Diffusion coefficient of an exclusion process whose hops depend on four neighbours

Each site of an infinite chain is empty (0) or holds a particle (1). Strings of adjacent sites change at these rates:
001000 ⇌ 000100: 3 both ways
001001 ⇌ 000101: 3 both ways
001010 ⇌ 000110: 1 both ways
001011 ⇌ 000111: 1 both ways
011000 ⇌ 010100: 1 both ways
011001 ⇌ 010101: 1 both ways
011010 ⇌ 010110: 1 both ways
011011 ⇌ 010111: 3 both ways
101000 ⇌ 100100: 3 both ways
101001 ⇌ 100101: 3 both ways
101010 ⇌ 100110: 1 both ways
101011 ⇌ 100111: 1 both ways
111000 ⇌ 110100: 1 both ways
111001 ⇌ 110101: 1 both ways
111010 ⇌ 110110: 3 both ways
111011 ⇌ 110111: 3 both ways
In equilibrium the sites are independent, and 0, 1 have probabilities 1/4, 3/4. Particles are conserved, so there is no gap: if nothing else is conserved, hydrodynamics predicts that a wave of small wave number k relaxes at the rate Dk². Bound the Green–Kubo coefficient D.

Bounds are rounded outwards (lower ones down, upper ones up). Percentages come from the printed bounds, and the one after “at least” is rounded down.

The density is 3/4, and the particle number's variance per site is χ = 3/16. By the Varadhan–Spohn formula, Dχ is the infimum of ΣPc(d + δG)². The sum is over the forward moves, of probability P, rate c and particle displacement d, and δG is the change in any weighted count G of local patterns. G = 0 gives Dχ ≤ (3/4096)(3) + (9/4096)(3) + (9/4096) + (27/4096) + (9/4096) + (27/4096) + (27/4096) + (81/4096)(3) + (9/4096)(3) + (27/4096)(3) + (27/4096) + (81/4096) + (27/4096) + (81/4096) + (81/4096)(3) + (243/4096)(3) = 837/2048, so D ≤ 279/128.

Upper bounds. Let N count a pattern, with * for any site. Scaling one count optimally removes b²/A, where b = ΣPc·d·δG and A = ΣPc·δG². For G = N(1*11) − N(11*1), the flux Pc, in units of 1/32768, splits by (d, δG) as (1, −1): 945, (1, 0): 10368, (1, 1): 1701, (1, 2): 378. The distinct gains from a pattern of up to 5 sites that contains no 0, alone or less its mirror image:
G | b | A | D ≤
N(1*11) | 189/8192 | 1215/8192 | 2.161
N(1**11) | 81/32768 | 0.2839 | 2.180
N(1*111) | 81/4096 | 0.1916 | 2.169
N(1*11) − N(11*1) | 189/4096 | 0.1269 | 2.091
N(1**11) − N(11**1) | 81/16384 | 0.09960 | 2.179
N(1*111) − N(111*1) | 81/2048 | 0.1106 | 2.105
Together, N(1*11) − N(11*1) and N(1**11) − N(11**1) have A = [[2079/16384,−2187/65536], [−2187/65536,26109/262144]] and b = (189/4096, 81/16384). The weights −A⁻¹b = (−0.413, −0.188) remove b·A⁻¹b, and give D ≤ 2.074.

Lower bounds. Take other reversible rates a, of either sign, on the same moves, such that forward minus backward rates in a window equal h(window less its last site) − h(window less its first). Then ΣPa·δG = 0 for every G, and Cauchy–Schwarz gives Dχ ≥ (ΣPad)²/Σ(Pa²/c).
With each rule padded to 6 sites, take a = 3 for 001000→000100, 2 for 001001→000101, 2 for 001010→000110, 3 for 001011→000111, 2 for 011000→010100, 1 for 011001→010101, 3 for 011010→010110, 4 for 011011→010111, 2 for 101000→100100, 1 for 101001→100101, 1 for 101010→100110, 2 for 101011→100111, 3 for 111000→110100, 2 for 111001→110101, 4 for 111010→110110, 5 for 111011→110111. Then h = 3[**1**] − [**1*1] − [**11*] + 2[**111] + [*1**1] − 2[*1*11] − [*11**] + 2[*111*] + [1**1*] − [1*1**] − 2[11*1*] + 2[111**], where brackets test a pattern. So Dχ ≥ (81/128)²/(2217/2048), and D ≥ 1.972.

Optimizing over all patterns, or all such rates, within a window:
sites | independent choices of a | D ≥ | D ≤ | seconds
2 | – | – | 2.180 | 0.01
3 | – | – | 2.180 | <0.01
4 | – | – | 2.091 | <0.01
5 | – | – | 2.073 | 0.01
6 | 4 | 1.977 | 2.062 | 0.05
7 | – | – | 2.060 | 0.2
8 | 10 | 2.006 | 2.059 | 0.8
10 | 32 | 2.048 | – | 2

So 2.048 ≤ D ≤ 2.059, a width of 0.53% of the upper bound. The uncorrelated estimate G = 0 is too high by at least 5.8%. With the same rates at other densities (a on 8 sites, G on 7):
density | bound from G = 0 | D ≥ | D ≤
1/4 | 2.180 | 2.087 | 2.103
1/2 | 1.875 | 1.641 | 1.695
9/10 | 2.624 | 2.574 | 2.595
27/28 | 2.860 | 2.851 | 2.856